Pair creation of bosons on a bow tie

The a are boson annihilation operators. Enclose the lowest eigenvalue E₀ of
  (a) H = 10a₁†a₁ + 10a₂†a₂ + 7a₃†a₃ + 10a₄†a₄ + 10a₅†a₅ + (a₁a₂ + 2a₁a₃ + 2a₂a₃ + 2a₃a₄ + 2a₃a₅ + a₄a₅ + h.c.)
  (b) H = 6a₁†a₁ + 6a₂†a₂ + 6a₃†a₃ + 6a₄†a₄ + 6a₅†a₅ + (3a₁a₂ + a₁a₃ + a₂a₃ + a₃a₄ + a₃a₅ + 3a₄a₅ + h.c.)
  (c) H = 17a₁†a₁ + 17a₂†a₂ + 17a₃†a₃ + 17a₄†a₄ + 17a₅†a₅ + (4a₁a₂ + 4a₁a₃ + 4a₂a₃ + 4a₃a₄ + 4a₃a₅ + 4a₄a₅ + h.c.)

Bounds are rounded outwards (lower ones down, upper ones up). Percentages come from the rounded numbers as printed.

(a) Write |A|² for A†A, and share each pair term between the squares of its two sites:
  |18a₁ + a₂† + 2a₃†|² = 5 + 324a₁†a₁ + a₂†a₂ + 4a₃†a₃ + (18a₁a₂ + 36a₁a₃ + 2a₃†a₂ + h.c.)
  |a₁† + 18a₂ + 2a₃†|² = 5 + a₁†a₁ + 324a₂†a₂ + 4a₃†a₃ + (18a₁a₂ + 2a₃†a₁ + 36a₂a₃ + h.c.)
  |a₁† + a₂† + 6a₃ + a₄† + a₅†|² = 4 + a₁†a₁ + a₂†a₂ + 36a₃†a₃ + a₄†a₄ + a₅†a₅ + (a₂†a₁ + 6a₁a₃ + a₄†a₁ + a₅†a₁ + 6a₂a₃ + a₄†a₂ + a₅†a₂ + 6a₃a₄ + 6a₃a₅ + a₅†a₄ + h.c.)
  |2a₃† + 18a₄ + a₅†|² = 5 + 4a₃†a₃ + 324a₄†a₄ + a₅†a₅ + (36a₃a₄ + 2a₅†a₃ + 18a₄a₅ + h.c.)
  |2a₃† + a₄† + 18a₅|² = 5 + 4a₃†a₃ + a₄†a₄ + 324a₅†a₅ + (2a₄†a₃ + 36a₃a₅ + 18a₄a₅ + h.c.)
Subtracting these from H with weights 1/36, 1/36, 1/6, 1/36, 1/36 leaves R, where
  36R = −44 + 29a₁†a₁ + 29a₂†a₂ + 20a₃†a₃ + 29a₄†a₄ + 29a₅†a₅ − (6a₂†a₁ + 2a₃†a₁ + 6a₄†a₁ + 6a₅†a₁ + 2a₃†a₂ + 6a₄†a₂ + 6a₅†a₂ + 2a₄†a₃ + 2a₅†a₃ + 6a₅†a₄ + h.c.).
Its quadratic part is diagonally dominant, hence nonnegative, so E₀ ≥ −11/9 ≥ −1.2223.

For an upper bound, take (16 − a₁†a₂† − 2a₁†a₃† − 2a₂†a₃† − 2a₃†a₄† − 2a₃†a₅† − a₄†a₅†)|0⟩. With amplitudes v₀ and vᵢⱼ, pair couplings g and frequencies ω, the energy is 2v₀Σ gᵢⱼvᵢⱼ + Σ (ωᵢ + ωⱼ)vᵢⱼ² over the squared norm. So ⟨H⟩ = [32·(−18) + 20 + 17·4 + 17·4 + 17·4 + 17·4 + 20]/274 = −132/137 ≤ −0.9635.

Hence −1.2223 ≤ E₀ ≤ −0.9635, a gap of 27% of the trial energy's depth below the vacuum (at 0). Numerically (uncertified) E₀ ≈ −1.1071, so the upper bound has 55% of the slack.

(b) Take
  |10a₁ + 3a₂† + a₃†|² = 10 + 100a₁†a₁ + 9a₂†a₂ + a₃†a₃ + (30a₁a₂ + 10a₁a₃ + 3a₃†a₂ + h.c.)
  |3a₁† + 10a₂ + a₃†|² = 10 + 9a₁†a₁ + 100a₂†a₂ + a₃†a₃ + (30a₁a₂ + 3a₃†a₁ + 10a₂a₃ + h.c.)
  |a₁† + a₂† + 10a₃ + a₄† + a₅†|² = 4 + a₁†a₁ + a₂†a₂ + 100a₃†a₃ + a₄†a₄ + a₅†a₅ + (a₂†a₁ + 10a₁a₃ + a₄†a₁ + a₅†a₁ + 10a₂a₃ + a₄†a₂ + a₅†a₂ + 10a₃a₄ + 10a₃a₅ + a₅†a₄ + h.c.)
  |a₃† + 10a₄ + 3a₅†|² = 10 + a₃†a₃ + 100a₄†a₄ + 9a₅†a₅ + (10a₃a₄ + 3a₅†a₃ + 30a₄a₅ + h.c.)
  |a₃† + 3a₄† + 10a₅|² = 10 + a₃†a₃ + 9a₄†a₄ + 100a₅†a₅ + (3a₄†a₃ + 10a₃a₅ + 30a₄a₅ + h.c.)
Subtracting these from H with weights 1/20, 1/20, 1/20, 1/20, 1/20 leaves R, where
  20R = −44 + 10a₁†a₁ + 10a₂†a₂ + 16a₃†a₃ + 10a₄†a₄ + 10a₅†a₅ − (a₂†a₁ + 3a₃†a₁ + a₄†a₁ + a₅†a₁ + 3a₃†a₂ + a₄†a₂ + a₅†a₂ + 3a₄†a₃ + 3a₅†a₃ + a₅†a₄ + h.c.).
Its quadratic part is diagonally dominant, hence nonnegative, so E₀ ≥ −11/5 = −2.2.

For an upper bound, take (13 − 3a₁†a₂† − a₁†a₃† − a₂†a₃† − a₃†a₄† − a₃†a₅† − 3a₄†a₅†)|0⟩. So ⟨H⟩ = [26·(−22) + 12·9 + 12 + 12 + 12 + 12 + 12·9]/191 = −308/191 ≤ −1.6125.

Hence −2.2 ≤ E₀ ≤ −1.6125, a gap of 36% of the trial energy's depth below the vacuum (at 0). Numerically E₀ ≈ −2.0117, so the upper bound has 68% of the slack.

(c) Take
  |15a₁ + 2a₂† + 2a₃†|² = 8 + 225a₁†a₁ + 4a₂†a₂ + 4a₃†a₃ + (30a₁a₂ + 30a₁a₃ + 4a₃†a₂ + h.c.)
  |2a₁† + 15a₂ + 2a₃†|² = 8 + 4a₁†a₁ + 225a₂†a₂ + 4a₃†a₃ + (30a₁a₂ + 4a₃†a₁ + 30a₂a₃ + h.c.)
  |2a₁† + 2a₂† + 15a₃ + 2a₄† + 2a₅†|² = 16 + 4a₁†a₁ + 4a₂†a₂ + 225a₃†a₃ + 4a₄†a₄ + 4a₅†a₅ + (4a₂†a₁ + 30a₁a₃ + 4a₄†a₁ + 4a₅†a₁ + 30a₂a₃ + 4a₄†a₂ + 4a₅†a₂ + 30a₃a₄ + 30a₃a₅ + 4a₅†a₄ + h.c.)
  |2a₃† + 15a₄ + 2a₅†|² = 8 + 4a₃†a₃ + 225a₄†a₄ + 4a₅†a₅ + (30a₃a₄ + 4a₅†a₃ + 30a₄a₅ + h.c.)
  |2a₃† + 2a₄† + 15a₅|² = 8 + 4a₃†a₃ + 4a₄†a₄ + 225a₅†a₅ + (4a₄†a₃ + 30a₃a₅ + 30a₄a₅ + h.c.)
Subtracting these from H with weights 1/15, 1/15, 1/15, 1/15, 1/15 leaves R, where
  15R = −48 + 22a₁†a₁ + 22a₂†a₂ + 14a₃†a₃ + 22a₄†a₄ + 22a₅†a₅ − (4a₂†a₁ + 4a₃†a₁ + 4a₄†a₁ + 4a₅†a₁ + 4a₃†a₂ + 4a₄†a₂ + 4a₅†a₂ + 4a₄†a₃ + 4a₅†a₃ + 4a₅†a₄ + h.c.).
The quadratic part of 15R is (2/7)|−2a₁ − 2a₂ + 7a₃ − 2a₄ − 2a₅|² + (2/511)|73a₁ − 18a₂ − 18a₄ − 18a₅|² + (26/4015)|55a₂ − 18a₄ − 18a₅|² + (26/2035)|37a₄ − 18a₅|² + (494/37)|a₅|², so E₀ ≥ −16/5 = −3.2.

For an upper bound, take (9 − a₁†a₂† − a₁†a₃† − a₂†a₃† − a₃†a₄† − a₃†a₅† − a₄†a₅†)|0⟩. So ⟨H⟩ = [18·(−24) + 34 + 34 + 34 + 34 + 34 + 34]/87 = −76/29 ≤ −2.6206.

Hence −3.2 ≤ E₀ ≤ −2.6206, a gap of 22% of the trial energy's depth below the vacuum (at 0). Numerically E₀ ≈ −3.0279, so the upper bound has 70% of the slack.